12 repelling beads joined by 20 springs

Classical beads a to l move in a plane. Each of the springs ab, ac, ae, al, bc, bj, cd, de, df, dh, ef, fg, gh, gi, gk, hi, ij, jk, jl, kl has the energy r²/2, and each of the 66 pairs of beads adds −ln r, r being their distance. Springs can cross. Enclose the lowest energy E₀.

Bounds are rounded outwards (lower ones down, upper ones up), the best c down, and energies in other dimensions up. Unless stated otherwise, gaps come from the printed bounds, and shares of the gap are rounded so that they add up.

For any w > 0, −ln r ≥ m(w) − wr²/2 with m = (1 + ln w)/2, and equality at w = 1/r². Giving each pair a weight w leaves Σ m(w) plus a quadratic form in the positions, with the matrix Ω = L − L(w), where L is the springs' graph Laplacian and L(w) that of the weights. So Ω ⪰ 0 proves E₀ ≥ Σ m(w).

Equal weights. The degrees are 4, 3, 3, 4, 3, 3, 4, 3, 3, 4, 3, 3, and det(λ − L) = λ(λ − 2)(λ − 4)³(λ − 6)(λ³ − 10λ² + 28λ − 20)². Its lowest nonzero root, 1.09679, must cover the eigenvalue 12w of L(w), so w = 0.09139 (rounded down) and E₀ ≥ −45.96.

Paths. There are 20, 28, 18 pairs at graph distances D = 1, 2, 3. Try w = c/D². By Cauchy–Schwarz a pair's r² is at most D times the sum of r² along a shortest path, so it loads each spring there by c/D, shared equally among such paths. The loads, divided by c, are
ae al bj cd dh fg gk ij: 1 + 4/2 + 4/3 = 4.3333
bc ef hi kl: 1 + 2/2 + (5/2)/3 = 2.8333
ab ac de df gh gi jk jl: 1 + 2/2 + (3/2)/3 = 2.5
Loads up to 1 keep Ω ⪰ 0, so c ≈ 0.2308. The unrounded c gives m ≈ −0.2332, −0.9263, −1.3318 and E₀ ≥ −54.58. Testing Ω directly allows c = 0.3602, for −39.88.

Free weights. E is convex in the Gram matrix of the beads, so its minimum in 11 dimensions is easy to find, and its unrounded distances give the best w, here rounded down.
pairs | D | r | w | m | r in 2D
ab ac de df gh gi jk jl | 1 | 1.300 | 0.591 | 0.23703 | 0.94
ae al bj cd dh fg gk ij | 1 | 2.295 | 0.189 | −0.33300 | 2.40
bc ef hi kl | 1 | 1.607 | 0.387 | 0.02533 | 1.78
ad aj dg gj | 2 | 2.759 | 0.131 | −0.51628 | 2.66
af ak bd cj di eg gl hj | 2 | 3.371 | 0.0879 | −0.71578 | 3.53
be bk cf cl eh fi hk il | 2 | 3.331 | 0.0901 | −0.70342 | 3.34
bi ch el fk | 2 | 3.966 | 0.0635 | −0.87836 | 4.38
bl ce fh ik | 2 | 2.173 | 0.211 | −0.27795 | 1.84
ag dj | 3 | 3.794 | 0.0694 | −0.83393 | 3.76
ah ai bg cg dk dl ej fj | 3 | 4.091 | 0.0597 | −0.90921 | 4.17
bf ck ei hl | 3 | 4.180 | 0.0572 | −0.93060 | 4.36
bh ci ek fl | 3 | 4.279 | 0.0546 | −0.95386 | 4.73
Ω has the diagonal 1.813, 1.119, 1.119, 1.813, 1.119, 1.119, 1.813, 1.119, 1.119, 1.813, 1.119, 1.119, and exact elimination finds only the positive pivots 1.81, 1.03, 0.542, 0.885, 0.577, 0.278, 0.668, 0.100, 0.03, 0.01, 0.02. So E₀ ≥ −35.19. Weights of 14 digits (<0.01 s) give −35.15, and with the best of 150 descents in 2D,
−35.15 ≤ E₀ ≤ −34.02.

Relative to the spring energy, which the virial theorem fixes at 33, the gap is 36% with equal weights, 62% with paths, 18% with the best c and 3.4% with free weights. The relaxed optimum spans 3 dimensions (numerically), with Σx² = 25.5, 25.5, 4.30 along its principal axes. The trial has Σx² = 29.4, 29.4. Of the gap, from unrounded values, 15.0% is the quadratic form Ω, and the tangents lose 85.0%, led by the rows of ab (60.0%), bl (8.9%) and bc (4.0%). The best energies found in 1D (−14.61) and in 3D (−35.14) obey the same bound.